Gap of a frustration-free condensate with 3 modes

N bosons with annihilators a, b, c have the Hamiltonian H/N, where H = B₁†B₁ + B₂†B₂ + B₃†B₃ + B₄†B₄ + B₅†B₅ + B₆†B₆ and
B₁ = a² − 2ac
B₂ = a² − b²
B₃ = a² − 2bc
B₄ = a² − 4c²
B₅ = ab − 2ac
B₆ = ac − 2c²
Bound the least nonzero level Δ as N → ∞.

All bounds are rounded outwards (lower ones down, upper ones up). The percentage width comes from the printed bounds.

H is a sum of positive terms hᵢⱼ, one for each pair of particles. On monomials in the creation operators it acts by differentiation, and is an integer matrix. Two particles: H = [[8,0,−2,−2,−2,−8], [0,1,−2,0,0,0], [−4,−2,9,0,0,−4], [−2,0,0,2,0,0], [−4,0,0,0,4,0], [−8,0,−2,0,0,40]] on a²,ab,ac,b²,bc,c². So a pair term has norm at most 42.04.

Upper bounds. A condensate φ on which every B vanishes has zero energy. Move one boson to an eigenvector of the weighted sum of ∇B∇Bᵀ/|φ|². That state is an eigenstate of H/N up to an error of order 1/√N, so each nonzero eigenvalue x is at least Δ. For example, by amplitudes a:b:c,
2:2:1 has [[53,−24,−58], [−24,24,0], [−58,0,116]]/9, x(9x² − 193x + 696) = 0, so Δ ≤ 4.5877.

Lower bounds. H² sums products of pair terms that coincide (≥ 0), share one particle (T) or are disjoint (R ≥ 0). If T + tR ≥ κH for n particles and some fixed t, averaging over the n-subsets of N particles gives T + tR(n − 3)/(N − 3) ≥ κH(N − 2)/(n − 2). For large N the left side is at most H², so Δ ≥ κ/(n − 2). For n = 3, κ is the least generalized eigenvalue away from the zero mode. On the class of connected states on which H acts:
a³,a²b,a²c,ab²,abc,ac²,b³,b²c,bc²,c³: H = [[24,0,−4,−2,−2,−8,0,0,0,0], [0,10,−4,0,−2,0,−6,−4,−8,0], [−12,−4,26,0,0,−8,0,−2,−4,−24], [−6,0,0,4,−2,0,0,0,0,0], [−12,−4,0,−4,14,−4,0,0,−4,0], [−24,0,−8,0,−2,58,0,0,0,−12], [0,−2,0,0,0,0,6,0,0,0], [0,−4,−2,0,0,0,0,10,0,0], [0,−8,−4,0,−2,0,0,0,48,0], [0,0,−8,0,0,−4,0,0,0,120]], T = [[408,16,−100,−28,−32,−240,0,8,24,192], [48,58,−64,0,−14,32,−36,−24,−64,96], [−300,−64,666,16,44,−280,24,−36,−216,−2280], [−84,0,16,18,−8,40,0,0,0,0], [−192,−28,88,−16,122,−184,0,0,−52,24], [−720,32,−280,40,−92,1802,0,8,24,−1452], [0,−12,8,0,0,0,24,0,0,0], [24,−24,−36,0,0,8,0,64,0,0], [72,−64,−216,0,−26,24,0,0,672,0], [192,32,−760,0,4,−484,0,0,0,9624]], κ = 1.256
So Δ ≥ 1.25.

Lower bounds on Δ as n grows. Knabe's version uses only the n-particle gap ε and the pair term's norm, and the other columns are κ/(n − 2):
n | largest matrix | gap ε of H ≥ | Knabe (ε − 42.04)/(n − 2) | t = 0 | t = 1 | t = 100 | seconds
3 | 10 | 2.789 | none | 1.25 | 1.25 | 1.25 | 0.02
4 | 15 | 5.733 | none | 1.43 | 1.98 | 4.553 | 0.03
5 | 21 | 9.673 | none | 1.53 | 2.60 | 4.571 | 0.03
7 | 36 | 20.53 | none | 1.66 | 3.71 | 4.5801 | 0.03
10 | 66 | 40.3 | none | 1.75 | 4.32 | 4.5835 | 0.04
15 | 136 | 63.33 | 1.63 | 1.83 | 4.42 | 4.5852 | 0.09
25 | 351 | 109.2 | 73/25 | 1.89 | 4.498 | 4.5863 | 0.6

So 4.5863 ≤ Δ ≤ 4.5877, a width of 0.031% of the upper bound. A worst state (uncertified) at n = 25, t = 100 has mean composition 44:45:11%, against 44:44:11% (100% in all before rounding) for the best condensate above.